# Anderson's bound from overlapping clusters, with boundary terms: 6 electrons in 5 orbitals of formyl fluoride

Formyl fluoride (CHFO, SMILES O=CF). Bond lengths in Å: O–C 1.17; C–H 1.10. We keep 6 electrons in 5 atom-centred combinations of RHF/def2-SVP orbitals, and freeze the other 18. They are 1 = p(F), 2 = p(O), 3 = p(C), 4 = sp(C→H), 5 = s(H). Only the Coulomb integrals (pp|qq) and the larger exchange integrals (pq|pq) are kept, and the mean field of the others is included in h. Off-diagonal elements of h that are smaller than 30 millihartree are dropped.

H = Σ h_pq E_pq + ½ Σ (pq|rs) (E_pq E_rs − δ_qr E_ps), where E_pq = a†_p↑ a_q↑ + a†_p↓ a_q↓. It is defined by these rounded integrals, in units of 10 millihartree, with h_pq = h_qp and (pq|rs) = (qp|rs) = (rs|pq). Any others are zero.
h11 = −272, h22 = −225, h33 = −255, h44 = −272, h55 = −204, h13 = −12, h23 = −18, h45 = −42
(11|11) = 91, (11|22) = 23, (11|33) = 35, (11|44) = 35, (11|55) = 25, (22|22) = 82, (22|33) = 39, (22|44) = 36, (22|55) = 25, (33|33) = 65, (33|44) = 64, (33|55) = 38, (44|44) = 85, (44|55) = 51, (55|55) = 78
(34|34) = 8

Proved bounds are rounded outwards, and the gaps between them come from the printed numbers. Means, estimates and other approximate numbers below are rounded one at a time, so a list of them can miss its exact total in the last digit, and one that shows as zero may just be small. The bounds and gains that are used to compare choices come from unrounded coefficients, so a proof with rounded ones can differ from them. Choices that are combined are tuned again together, so their gains do not simply add.

The aim is to bound the lowest energy E of 6 electrons from below. If H is a sum of terms H_c on small clusters, and each has the lowest level e_c, then every H_c − e_c is a sum of squares, and E ≥ Σ e_c. Let z1 = E_11 − 1 be the excess of electrons in orbital 1, S1 its spin, T12 = E_12 + E_21 a hop and P12 = (E_12² + E_21²)/2 a pair hop, and so on.

## A trial state

For an upper bound use a Gutzwiller state ψ. Start from the determinant with these molecular orbitals, given as unnormalized combinations of orbitals 1 to 5:
two electrons in each of (20, −1, 2, 0, 0), (0, 20, 9, 0, 0) and (0, 0, 0, 20, 17)
Expand it in occupations of the original orbitals, and multiply each term by g_p for every doubly occupied p, with g = (0.6, 0.45, 0.95, 0.85, 0.85).
Summing exactly over its determinants gives ⟨z⟩ ≈ (0.95, 0.27, −0.22, 0.14, −0.14) and E ≤ −1023.44.

## Making H short-ranged

Choose a few clusters so that every hop and exchange integral lies in one, preferring those whose couplings are strong and share an orbital: A = {1, 2, 3}, B = {1, 3, 4}, C = {2, 3, 4} and D = {3, 4, 5}. We allow at most four clusters of three orbitals, and stop sooner if an extra one would add little in that respect.
In terms of the z, H has the constant −861, the linear terms −108.5 z1 − 61 z2 − 50.5 z3 − 47.5 z4 − 26 z5, and the repulsion ½ Σ J_pq z_p z_q, with J_pq = (pp|qq) − ½ (pq|pq) for p ≠ q and J_pp = (pp|pp). An exchange integral also contributes (pq|pq)(P_pq − 2 S_p·S_q). The repulsion reaches beyond the clusters, so split it into a part that fits inside them and a long-ranged part W(z) that is a sum of squares when the charges add up to zero. The more is kept inside, the less is lost with W. Tuned numerically for clusters that share each term equally, and rounded, the part inside is
38.3 z1² + 32.8 z2² + 2.6 z3² − 0.2 z4² + 9.1 z5² + 9.4 z1 z2 + 0.9 z1 z3 − 1.2 z1 z4 + 1.8 z2 z3 − 1.5 z2 z4 − 4.7 z3 z4 − 13.8 z3 z5 − 21.3 z4 z5
Exact elimination shows that the rest, W, is nonnegative for charges that add up to zero. So W(z − m) ≥ 0 for m = (0.9, 0.3, −0.2, 0.1, −0.1), which is near ⟨z⟩ and has the same sum as z. Dropping that square leaves W(z) − W(z − m), which has at most a constant and terms that are linear in z. Since Σ z = 1, we can also take a tuned chemical potential μ = −15.4 from every linear term and put it in the constant, which matters because the number of electrons in a cluster is not fixed. Then
H ≥ −880.596 − 81.76 z1 − 34.63 z2 − 3.92 z3 + 0.1 z4 + 10.29 z5 + 38.3 z1² + 32.8 z2² + 2.6 z3² − 0.2 z4² + 9.1 z5² + 9.4 z1 z2 + 0.9 z1 z3 − 1.2 z1 z4 + 1.8 z2 z3 − 1.5 z2 z4 − 4.7 z3 z4 − 13.8 z3 z5 − 21.3 z4 z5 − 12 T13 − 18 T23 − 16 S3·S4 + 8 P34 − 42 T45

## Equal shares

Divide each term about equally among the clusters that contain it:
HA = −40.9 z1 − 17.3 z2 − z3 + 19.1 z1² + 16.4 z2² + 0.7 z3² + 9.4 z1 z2 + 0.5 z1 z3 − 6 T13 + 0.9 z2 z3 − 9 T23
HB = −40.86 z1 − z3 + 19.2 z1² + 0.7 z3² − 0.1 z4² + 0.4 z1 z3 − 6 T13 − 1.2 z1 z4 − 1.6 z3 z4 − 5.3 S3·S4 + 2.7 P34
HC = −17.33 z2 − z3 + 16.4 z2² + 0.7 z3² − 0.1 z4² + 0.9 z2 z3 − 9 T23 − 1.5 z2 z4 − 1.6 z3 z4 − 5.3 S3·S4 + 2.7 P34
HD = −0.92 z3 + 0.1 z4 + 10.29 z5 + 0.5 z3² + 9.1 z5² − 1.5 z3 z4 − 5.4 S3·S4 + 2.6 P34 − 13.8 z3 z5 − 21.3 z4 z5 − 42 T45

| cluster | lowest level, rounded down, with its three best numbers of electrons |
| --- | --- |
| A | −26.79 with 3 (doublet); −35.68 with 4 (singlet); −27.77 with 5 (doublet) |
| B | −24.48 with 4 (triplet); −24.56 with 5 (doublet); −24.46 with 6 (singlet) |
| C | −14.77 with 2 (singlet); −14.79 with 3 (doublet); −14.86 with 4 (singlet) |
| D | −70.84 with 2 (singlet); −70.64 with 3 (doublet); −70.62 with 4 (singlet) |

So E ≥ −880.596 − 35.68 − 24.56 − 14.86 − 70.84 = −1026.536.

## Where the clusters disagree

The bound can be low because we dropped a square, or because the separate ground states of the clusters fail to fit together into one state of all the electrons. To fit, they must at least agree about the orbitals that they share. We compare seven types of operator on those orbitals: charges, squared charges, products of charges, hops, spin couplings, pair hops and hops times charges, by which we mean (z_p + z_q) T_pq. Here are the means in those ground states, for up to three operators of each type, on which they differ most.

| operator | in each cluster | in ψ |
| --- | --- | --- |
| z2 | 0.21 in A, 0.39 in C | 0.27 |
| z3 | −0.15 in A, 0.07 in B, −0.37 in C, −1.00 in D | −0.22 |
| z4 | 1.00 in B, 0.98 in C, 0.18 in D | 0.14 |
| z2² | 0.36 in A, 0.47 in C | 0.38 |
| z3² | 0.36 in A, 0.07 in B, 0.47 in C, 1.00 in D | 0.38 |
| z4² | 1.00 in B, 1.00 in C, 0.44 in D | 0.43 |
| z1 z3 | −0.18 in A, 0.00 in B | −0.24 |
| T13 | 0.53 in A, 0.50 in B | 0.48 |
| (z1 + z3) T13 | 0.28 in A, 0.50 in B | 0.23 |
| z2 z3 | −0.32 in A, −0.45 in C | −0.35 |
| T23 | 1.77 in A, 1.74 in C | 1.76 |
| S2·S3 | −0.46 in A, −0.40 in C | −0.45 |
| (z2 + z3) T23 | 0.06 in A, 0.00 in C | 0.05 |
| z3 z4 | 0.07 in B, −0.39 in C, −0.18 in D | −0.03 |
| P34 | 0.00 in B, −0.13 in C, −0.03 in D | 0.00 |

Adding x times an operator to one cluster and taking it from another leaves the sum unchanged. To first order it raises the bound by x times the difference of the means, so it should be added where its mean is larger. But that holds only until another level of a cluster becomes its lowest, which can be almost at once, as tuning μ tends to leave two levels nearly tied. So the means are only a guide. Even operators that aren't in H can be moved.

Here is the bound when some types of operator may be moved in the best way, with μ and the split of the repulsion tuned again each time (computed, not proved). With exactly equal shares it is about −1026.19, and all the types together would give about −1023.89. To find which of them matter, add them one at a time, best first. Stop at four, or once all the rest would gain less than 1 millihartree or 8% of the remaining gap to the upper bound. Besides rounding, two things can make a proof fall short of these bounds: its tuning favours small coefficients, and leaves W a safety margin.

Alone: charges, −1025.10; squared charges, −1025.81; products of charges, −1025.33; hops, −1026.17; spin couplings, −1025.74; pair hops, −1025.74; hops times charges, −1025.97. Take the charges.

Adding next: squared charges, −1025.05; products of charges, −1025.04; hops, −1025.09; spin couplings, −1024.69; pair hops, −1024.84; hops times charges, −1025.08. Take the spin couplings.

Adding next: squared charges, −1024.37; products of charges, −1024.60; hops, −1024.64; pair hops, −1023.97; hops times charges, −1024.55. Take the pair hops.

## A second bound

Tuned again for that choice, and rounded, the part inside is
34.2 z1² + 30.2 z2² + 0.8 z3² + 0.1 z4² + 10.1 z5² + z1 z2 − 7.8 z1 z3 − 3.3 z1 z4 − 3.4 z2 z3 − 2.3 z2 z4 + 0.6 z3 z4 − 8.1 z3 z5 − 20.2 z4 z5
Exact elimination shows that the new W is also nonnegative for charges that add up to zero. With the same m, and μ = −5.8,
H ≥ −875.216 − 82.99 z1 − 36.07 z2 − 4.81 z3 − 6.26 z4 + 1.92 z5 + 34.2 z1² + 30.2 z2² + 0.8 z3² + 0.1 z4² + 10.1 z5² + z1 z2 − 7.8 z1 z3 − 3.3 z1 z4 − 3.4 z2 z3 − 2.3 z2 z4 + 0.6 z3 z4 − 8.1 z3 z5 − 20.2 z4 z5 − 12 T13 − 18 T23 − 16 S3·S4 + 8 P34 − 42 T45

Letting the charges, spin couplings and pair hops move, and rounding, gives
HA = −41.1 z1 − 18 z2 − 1.4 z3 + 17.1 z1² + 15.1 z2² + 0.2 z3² + z1 z2 − 3.9 z1 z3 − 6 T13 − 1.7 z2 z3 − 9 T23
HB = −41.89 z1 + 2.5 z3 + 3.1 z4 + 17.1 z1² + 0.2 z3² − 3.9 z1 z3 − 6 T13 − 3.3 z1 z4 + 0.2 z3 z4
HC = −18.07 z2 − 5.1 z3 + 0.7 z4 + 15.1 z2² + 0.2 z3² − 1.7 z2 z3 − 9 T23 − 2.3 z2 z4 + 0.2 z3 z4 − 2.2 S3·S4 + 0.7 P34
HD = −0.81 z3 − 10.06 z4 + 1.92 z5 + 0.2 z3² + 0.1 z4² + 10.1 z5² + 0.2 z3 z4 − 13.8 S3·S4 + 7.3 P34 − 8.1 z3 z5 − 20.2 z4 z5 − 42 T45

| cluster | lowest level, rounded down, with its three best numbers of electrons |
| --- | --- |
| A | −38.53 with 4 (singlet); −37.14 with 5 (doublet); −32.7 with 6 (singlet) |
| B | −26.05 with 2 (singlet); −26.12 with 4 (singlet); −26.12 with 5 (doublet) |
| C | −13.25 with 2 (singlet); −13.29 with 4 (singlet); −13.29 with 5 (doublet) |
| D | −71.04 with 2 (singlet); −71.02 with 3 (doublet); −71 with 4 (singlet) |

So E ≥ −875.216 − 38.53 − 26.12 − 13.29 − 71.04 = −1024.196.

The lower bound is at most 0.76 below the upper bound. Evaluating each nonnegative part in ψ shows where that slack lies.

| part | slack |
| --- | --- |
| the dropped square W(z − m) | 0.08 |
| cluster A, above its lowest level | 0.04 |
| cluster B, above its lowest level | 0.09 |
| cluster C, above its lowest level | 0.15 |
| cluster D, above its lowest level | 0.39 |
| rounding of the total and of the rows above | 0.01 |

## Result

So, rounding outwards, −1024.20 ≤ E ≤ −1023.44 is proved for this Hamiltonian. The window is 0.76 wide (about 7.6 millihartree). Diagonalizing in floating point gives E ≈ −1023.85, which isn't part of the proof.

# The same method for 6 electrons in 5 orbitals of formyl fluoride with its C–H bond stretched to 1.95 Å

Formyl fluoride (CHFO, SMILES O=CF), with its C–H bond stretched from 1.10 to 1.95 Å. Bond lengths in Å: O–C 1.17. We keep 6 electrons in 5 atom-centred combinations of RHF/def2-SVP orbitals, and freeze the other 18. They are 1 = p(F), 2 = p(O), 3 = p(C), 4 = sp(C→H), 5 = s(H). Only the Coulomb integrals (pp|qq) and the larger exchange integrals (pq|pq) are kept, and the mean field of the others is included in h. Off-diagonal elements of h that are smaller than 30 millihartree are dropped.

H = Σ h_pq E_pq + ½ Σ (pq|rs) (E_pq E_rs − δ_qr E_ps), where E_pq = a†_p↑ a_q↑ + a†_p↓ a_q↓. It is defined by these rounded integrals, in units of 10 millihartree, with h_pq = h_qp and (pq|rs) = (qp|rs) = (rs|pq). Any others are zero.
h11 = −270, h22 = −223, h33 = −239, h44 = −246, h55 = −172, h13 = −12, h23 = −18, h45 = −15
(11|11) = 92, (11|22) = 23, (11|33) = 35, (11|44) = 34, (11|55) = 21, (22|22) = 83, (22|33) = 39, (22|44) = 34, (22|55) = 21, (33|33) = 66, (33|44) = 58, (33|55) = 27, (44|44) = 70, (44|55) = 33, (55|55) = 61
(34|34) = 7

The aim is to bound the lowest energy E of 6 electrons from below.

## A trial state

For an upper bound use a Gutzwiller state ψ. Start from the determinant with these molecular orbitals, given as unnormalized combinations of orbitals 1 to 5:
two electrons in each of (20, −1, 2, 0, 0), (0, 5, 2, 0, 0) and (0, 0, 0, 20, 17)
Expand it in occupations of the original orbitals, and multiply each term by g_p for every doubly occupied p, with g = (0.6, 0.45, 0.95, 0.6, 0.6).
Summing exactly over its determinants gives ⟨z⟩ ≈ (0.95, 0.34, −0.29, 0.09, −0.09) and E ≤ −940.73.

## Making H short-ranged

Choose a few clusters so that every hop and exchange integral lies in one, preferring those whose couplings are strong and share an orbital: A = {1, 2, 3}, B = {1, 3, 4}, C = {2, 3, 4} and D = {3, 4, 5}. We allow at most four clusters of three orbitals, and stop sooner if an extra one would add little in that respect.
In terms of the z, H has the constant −828.5, the linear terms −111 z1 − 64.5 z2 − 50.5 z3 − 55.5 z4 − 39.5 z5, and the repulsion ½ Σ J_pq z_p z_q, with J_pq = (pp|qq) − ½ (pq|pq) for p ≠ q and J_pp = (pp|pp). An exchange integral also contributes (pq|pq)(P_pq − 2 S_p·S_q). The repulsion reaches beyond the clusters, so split it into a part that fits inside them and a long-ranged part W(z) that is a sum of squares when the charges add up to zero. Tuned numerically for clusters that share each term equally, and rounded, the part inside is
38.6 z1² + 35.2 z2² + 6.2 z3² + 4 z4² + 12.7 z5² + 9.5 z1 z2 + 1.4 z1 z3 + z1 z4 + 6.2 z2 z3 + 0.8 z2 z4 − 0.7 z3 z4 − 15.7 z3 z5 − 15.6 z4 z5
Exact elimination shows that the rest, W, is nonnegative for charges that add up to zero. So W(z − m) ≥ 0 for m = (1, 0.3, −0.3, 0.1, −0.1), which is near ⟨z⟩ and has the same sum as z. Dropping that square leaves W(z) − W(z − m), which has at most a constant and terms that are linear in z. Since Σ z = 1, we can also take a tuned chemical potential μ = −22.5 from every linear term and put it in the constant, which matters because the number of electrons in a cluster is not fixed. Then
H ≥ −853.59 − 78.53 z1 − 33.34 z2 + 0.61 z3 − 5.26 z4 − 1.21 z5 + 38.6 z1² + 35.2 z2² + 6.2 z3² + 4 z4² + 12.7 z5² + 9.5 z1 z2 + 1.4 z1 z3 + z1 z4 + 6.2 z2 z3 + 0.8 z2 z4 − 0.7 z3 z4 − 15.7 z3 z5 − 15.6 z4 z5 − 12 T13 − 18 T23 − 14 S3·S4 + 7 P34 − 15 T45

## Equal shares

Divide each term about equally among the clusters that contain it:
HA = −39.3 z1 − 16.7 z2 + 0.2 z3 + 19.3 z1² + 17.6 z2² + 1.6 z3² + 9.5 z1 z2 + 0.7 z1 z3 − 6 T13 + 3.1 z2 z3 − 9 T23
HB = −39.23 z1 + 0.2 z3 − 1.8 z4 + 19.3 z1² + 1.6 z3² + 1.3 z4² + 0.7 z1 z3 − 6 T13 + z1 z4 − 0.2 z3 z4 − 4.7 S3·S4 + 2.3 P34
HC = −16.64 z2 + 0.2 z3 − 1.8 z4 + 17.6 z2² + 1.6 z3² + 1.3 z4² + 3.1 z2 z3 − 9 T23 + 0.8 z2 z4 − 0.2 z3 z4 − 4.7 S3·S4 + 2.3 P34
HD = 0.01 z3 − 1.66 z4 − 1.21 z5 + 1.4 z3² + 1.4 z4² + 12.7 z5² − 0.3 z3 z4 − 4.6 S3·S4 + 2.4 P34 − 15.7 z3 z5 − 15.6 z4 z5 − 15 T45

| cluster | lowest level, rounded down, with its three best numbers of electrons |
| --- | --- |
| A | −25.61 with 3 (doublet); −34.04 with 4 (singlet); −23.76 with 5 (doublet) |
| B | −22.58 with 3 (doublet); −22.63 with 4 (singlet); −21.06 with 5 (doublet) |
| C | −12.18 with 2 (singlet); −14.99 with 3 (doublet); −15.08 with 4 (singlet) |
| D | −18.76 with 2 (singlet); −18.77 with 3 (doublet); −18.96 with 6 (singlet) |

So E ≥ −853.59 − 34.04 − 22.63 − 15.08 − 18.96 = −944.3.

## Where the clusters disagree

The bound can be low because we dropped a square, or because the separate ground states of the clusters fail to fit together into one state of all the electrons. Here are the means in those ground states, for up to three operators of each type, on which they differ most.

| operator | in each cluster | in ψ |
| --- | --- | --- |
| z2 | 0.23 in A, 0.38 in C | 0.34 |
| z3 | −0.17 in A, −0.72 in B, −0.37 in C, 1.00 in D | −0.29 |
| z4 | 0.85 in B, 0.99 in C, 1.00 in D | 0.09 |
| z1² | 0.94 in A, 0.87 in B | 0.95 |
| z2² | 0.36 in A, 0.46 in C | 0.42 |
| z3² | 0.36 in A, 0.87 in B, 0.46 in C, 1.00 in D | 0.41 |
| z1 z3 | −0.20 in A, −0.72 in B | −0.31 |
| T13 | 0.53 in A, 0.94 in B | 0.50 |
| S1·S3 | −0.02 in A, −0.10 in B | −0.02 |
| P13 | 0.02 in A, 0.07 in B | 0.02 |
| (z1 + z3) T13 | 0.27 in A, 0.00 in B | 0.21 |
| z2 z3 | −0.33 in A, −0.45 in C | −0.39 |
| S2·S3 | −0.45 in A, −0.41 in C | −0.42 |
| (z2 + z3) T23 | 0.06 in A, 0.00 in C | 0.05 |
| z3 z4 | −0.87 in B, −0.38 in C, 1.00 in D | −0.03 |
| P34 | −0.49 in B, −0.08 in C, 0.00 in D | 0.00 |

Here is the bound when some types of operator may be moved in the best way, with μ and the split of the repulsion tuned again each time (computed, not proved). With exactly equal shares it is about −943.91, and all the types together would give about −941.37.

Alone: charges, −942.35; squared charges, −943.43; products of charges, −942.92; hops, −943.79; spin couplings, −943.43; pair hops, −943.70; hops times charges, −943.56. Take the charges.

Adding next: squared charges, −942.29; products of charges, −942.23; hops, −942.33; spin couplings, −942.02; pair hops, −942.21; hops times charges, −942.34. Take the spin couplings.

Adding next: squared charges, −941.79; products of charges, −941.89; hops, −941.97; pair hops, −941.65; hops times charges, −941.96. Take the pair hops.

Adding next: squared charges, −941.47; products of charges, −941.62; hops, −941.58; hops times charges, −941.54. Take the squared charges.

## A second bound

Tuned again for that choice, and rounded, the part inside is
34.4 z1² + 29.9 z2² + 5.5 z3² + 8.5 z4² + 21 z5² − 0.1 z1 z2 − 4 z1 z3 − 4 z1 z4 − 4 z2 z4 + 0.6 z3 z4 − 9.9 z3 z5 − 2.9 z4 z5
Exact elimination shows that the new W is also nonnegative for charges that add up to zero. With the same m, and μ = −10.8,
H ≥ −847.84 − 80.07 z1 − 33.64 z2 − 3.8 z3 − 9.76 z4 − 10.78 z5 + 34.4 z1² + 29.9 z2² + 5.5 z3² + 8.5 z4² + 21 z5² − 0.1 z1 z2 − 4 z1 z3 − 4 z1 z4 − 4 z2 z4 + 0.6 z3 z4 − 9.9 z3 z5 − 2.9 z4 z5 − 12 T13 − 18 T23 − 14 S3·S4 + 7 P34 − 15 T45

Letting the charges, spin couplings, pair hops and squared charges move, and rounding, gives
HA = −37.2 z1 − 10.7 z2 + 3.2 z3 + 17.2 z1² + 15 z2² + 4.7 z3² − 0.1 z1 z2 − 2 z1 z3 − 6 T13 − 9 T23 − 5 S2·S3 + P23
HB = −42.87 z1 + 0.6 z3 + 3.8 z4 + 17.2 z1² + 0.1 z3² + 0.1 z4² − 2 z1 z3 − 6 T13 − 4 z1 z4 + 0.2 z3 z4
HC = −22.94 z2 − 7.3 z3 + 1.3 z4 + 14.9 z2² + 0.3 z3² − 9 T23 + 5 S2·S3 − P23 − 4 z2 z4 + 0.2 z3 z4 − 6.8 S3·S4 + 0.7 P34
HD = −0.3 z3 − 14.86 z4 − 10.78 z5 + 0.4 z3² + 8.4 z4² + 21 z5² + 0.2 z3 z4 − 7.2 S3·S4 + 6.3 P34 − 9.9 z3 z5 − 2.9 z4 z5 − 15 T45

| cluster | lowest level, rounded down, with its three best numbers of electrons |
| --- | --- |
| A | −23.16 with 3 (doublet); −30.99 with 4 (singlet); −24.54 with 5 (doublet) |
| B | −26.93 with 3 (doublet); −26.98 with 4 (singlet); −26.97 with 5 (doublet) |
| C | −17.48 with 4 (triplet); −17.5 with 5 (doublet); −17.54 with 6 (singlet) |
| D | −18.42 with 2 (singlet); −18.34 with 3 (doublet); −18.25 with 4 (singlet) |

So E ≥ −847.84 − 30.99 − 26.98 − 17.54 − 18.42 = −941.77.

The lower bound is at most 1.04 below the upper bound.

| part | slack |
| --- | --- |
| the dropped square W(z − m) | 0.06 |
| cluster A, above its lowest level | 0.03 |
| cluster B, above its lowest level | 0.08 |
| cluster C, above its lowest level | 0.37 |
| cluster D, above its lowest level | 0.50 |

## Result

So −941.77 ≤ E ≤ −940.73 is proved for this Hamiltonian. The window is 1.04 wide (about 10 millihartree). Diagonalizing in floating point gives E ≈ −941.28, which isn't part of the proof.